Boundary terms in a cluster bound for the Hubbard model of poly(2,5-pyrazinylene methine)

An infinite chain of C5H3N2 units is modelled by one π orbital on each of the sites A, C, D, F, G (carbon); B, E (imine nitrogen). Each cell's bonds, with the far end's cell offset in brackets, are of four types:
  α: A–B, D–E, with t = 2.4
  β: A–F, C–D, with t = 2.4
  γ: B–C, E–F, with t = 2.4
  δ: D–G, G–A(1), with t = 2.2
Coordination numbers are 3 for A and D, and 2 for B, C, E, F and G.

  H = −Σ_bonds t T_ij + Σ_sites [(U/2) q_i² + ε q_i],

with T_ij = Σ_σ (c†_iσ c_jσ + h.c.) and q_i = n_i − 1. Here U = 8; ε = 0 on A, C, D, F and G; ε = −1.2 on B and E. Energies are in eV. There is n = 1 electron per site, and e is the ground-state energy per site.

Take the clusters I = A0 B0 C0 D0 and II = C0 D0 E0 G0, with sites numbered 1 to 4 in that order. Sites are named by position, so B1 is site B of cell 1. Which equalities between the means of equivalent operators raise their lower bound on e most, starting from equal weights?

Bounds are rounded outwards (lower ones down, upper ones up). Gaps and percentages come from the printed numbers.

Averaging a ground state over the lattice's symmetries keeps its energy and gives equivalent terms equal means. The equivalent sites are A ~ D, B ~ E and C ~ F. So if a cluster operator h has the same total coefficient, for each type of term, as one cell of H − μ Σ q_i, then 7e = ⟨h⟩, which is at least the lowest level λ of h over all sectors of particle number and Sᶻ. Each bound has its own best μ, and a cluster's means refer to a mixture of the lowest states of h with the right density. Cluster I has the bonds α 12, β 34, γ 23. Cluster II has the bonds α 23, β 12, δ 24. Equal weights on all their symmetric copies give
  h on I = −2.4(T_12 + T_34) − 4.8 T_23 + (8/3)(q_1² + q_4²) + 4(q_2² + q_3²) − 1.2 q_2 − μ[(q_2 + q_3) + (2/3)(q_1 + q_4)],
  h on II = −2.4(T_12 + T_23) − 4.4 T_24 + (8/3) q_2² + 4(q_1² + q_3² + q_4²) − 1.2 q_3 − μ[(q_1 + q_3 + q_4) + (2/3) q_2],
and, adding the two λ, e ≥ −2.2980 at μ ≈ −1.19. The largest sector has 36 states. Some of the means that should agree are (uncertified)
  q_1² in I 0.176, q_4² in I 0.175, q_2² in II 0.365;
  q_2² in I 0.344, q_3² in II 0.082;
  q_2 in I 0.049, q_3 in II 0.017;
  q_3² in I 0.343, q_1² in II 0.079;
  T_12 in I 1.085, T_23 in II 0.663;
  T_34 in I 1.085, T_12 in II 0.657;
  q_1 in I −0.013, q_4 in I 0.001, q_2 in II 0.012;
  q_3 in I −0.038, q_1 in II −0.005.

Upper bounds come from trial states. Uncorrelated sites, filled at random so as to minimize just the on-site terms, have energy 0. A Hartree–Fock state (local spins up to 0.41, a net spin of 0.06 per site) gives e ≤ −1.3454. Matrix-product states of bond dimension 16, 40 and 100 give e ≤ −1.6321, −1.6706 and −1.6768. A gap is the distance from a lower bound to −1.6768, relative to the energy 1.6768 gained over the uncorrelated sites.

If operators O₁ and O₂ are equivalent in the lattice, a multiple of O₁ − O₂ may be added to h, and the best one forces ⟨O₁⟩ = ⟨O₂⟩. We write S_i for the spin at i and Y_ij = Σ_σ (c†_iσ c_jσ + h.c.)(n_i,−σ − n_j,−σ)². For the five types of operator whose means disagree most, among simple ones on up to three orbitals, imposing just the most violated relation gives
  T_34 in I − T_12 in II, with mean 0.428: e ≥ −2.2796;
  T_12 in I − T_23 in II, with mean 0.422: e ≥ −2.2801;
  Y_34 in I − Y_12 in II, with mean 0.386: e ≥ −2.2810;
  Y_12 in I − Y_23 in II, with mean 0.381: e ≥ −2.2813;
  q_3² in I − q_1² in II, with mean 0.264: e ≥ −2.1963.
Each step below makes such trials and keeps the best, reoptimizing all coefficients. An arrow is a translation, and ~ another symmetry.
step | O₁ | O₂ | their sites | ⟨O₁⟩, ⟨O₂⟩ before | both after | lower bound | its rise as a share of the starting gap
1 | q_3² in I | q_1² in II | C0 → C0 | 0.343, 0.079 | 0.254 | −2.1963 | 16%
2 | q_2² in II | q_4² in I | D0 → D0 | 0.397, 0.139 | 0.321 | −2.1269 | 11%
3 | q_2² in I | q_3² in II | B0 ~ E0 | 0.335, 0.072 | 0.270 | −2.0475 | 13%
4 | S_2·S_3 in II | S_1·S_2 in I | D0 E0 ~ A0 B0 | −0.125, −0.337 | −0.210 | −2.0175 | 4.8%
5 | q_3 in II | q_2 in I | E0 ~ B0 | 0.189, 0.040 | 0.073 | −2.0057 | 1.9%
6 | q_2² in II | q_1² in I | D0 ~ A0 | 0.326, 0.217 | 0.313 | −1.9974 | 1.3%
7 | S_1·S_2 in II | S_3·S_4 in I | C0 D0 → C0 D0 | −0.123, −0.228 | −0.189 | −1.9881 | 1.5%
8 | q_3 in I | q_1 in II | C0 → C0 | −0.022, −0.075 | −0.037 | −1.9864 | 0.3%
9 | T_34 in I | T_12 in II | C0 D0 → C0 D0 | 1.020, 0.950 | 0.994 | −1.9850 | 0.2%

At step 2 the largest mismatch, 0.518 between Y_12 in I and Y_23 in II, would have gained 0.0300, against 0.0694 for the one kept. Steps 4 and 7 bring in operators that h did not contain. Rounded to three decimals, the final certificate, at μ = −0.615, adds to h
  3.93(q_3² in I − q_1² in II) + 2.397(q_2² in II − q_4² in I) + 4.12(q_2² in I − q_3² in II) + 1.24(S_2·S_3 in II − S_1·S_2 in I) + 0.436(q_3 in II − q_2 in I) + 1.798(q_2² in II − q_1² in I) + 0.738(S_1·S_2 in II − S_3·S_4 in I) + 0.422(q_3 in I − q_1 in II) + 0.278(T_34 in I − T_12 in II).
With 0, 1, 2, … electrons the lowest levels are about 16.35, 3.00, −5.36, −6.09, −6.276, −5.33, −3.82, 4.70, 18.02 on I; 9.74, −0.69, −7.07, −7.618, −7.619, −7.619, −6.70, 0.57, 11.88 on II. The proved minima give e ≥ [−6.2765 − 7.6187]/7 ≥ −1.9851. A separate certificate, not shown, has less rounded coefficients, and its own minima over all particle numbers give −1.9850.

Optimizing the weights of H's terms imposes 10 relations and gives −1.9931. Whole families, with P_ij = c†_i↑ c†_i↓ c_j↓ c_j↑ + h.c. and X_ij = Σ_σ (c†_iσ c_jσ + h.c.)(n_i,−σ − ½), add to that:
family | more relations | lower bound | share of that gap closed
+ S_i·S_j | 2 | −1.9843 | 2.8%
+ P_ij | 2 | −1.9904 | 0.9%
+ Y_ij | 2 | −1.9909 | 0.7%
+ q_i q_j | 2 | −1.9912 | 0.6%
+ X_ij | 5 | −1.9925 | 0.2%
+ q_i² q_j² | 2 | −1.9926 | 0.2%
+ q_i q_j² | 5 | −1.9928 | 0.1%
+ the families on up to two orbitals together | 20 | −1.9833 | 3.1%
The single families' largest mismatches at the optimized weights are S_1·S_2 in II −0.164 against S_3·S_4 in I −0.234; P_23 in II 0.100 against P_12 in I 0.087; Y_34 in I 0.740 against Y_12 in II 0.696; q_3 q_4 in I −0.087 against q_1 q_2 in II −0.100; X_21 in I 0.060 against X_32 in II 0.042; q_3² q_4² in I 0.120 against q_1² q_2² in II 0.114; q_1 q_4² in I 0.003 against q_4 q_1² in I −0.004.
The last row took 0.3 s from a warm start, and the nine chosen relations reach 99.5% of its gain over their starting point.

The gap 0.3065 of the best bound splits among the terms of H by the difference of their uncertified means:
term | coefficient per site | mean in the bound | in the best trial state | part of the gap
q_i² on A and D | 8/7 | 0.3188 | 0.2977 | −0.0241
T_ij on α bonds | −24/35 | 0.9829 | 0.9680 | 0.0102
T_ij on β bonds | −24/35 | 0.9841 | 0.9652 | 0.0130
T_ij on γ bonds | −24/35 | 1.3940 | 1.2260 | 0.1152
T_ij on δ bonds | −22/35 | 1.1887 | 0.8797 | 0.1942
Four smaller terms, not listed, make up −0.0022. These approximate parts add up to 0.3063.

Result: −1.9833 ≤ e ≤ −1.6768 eV, a gap of 18%. The lower bound comes from adding the families on up to two orbitals together, by a separate certificate that is not shown. The best mean-field energy found, −1.3454, is too high by 0.3314 to 0.6379.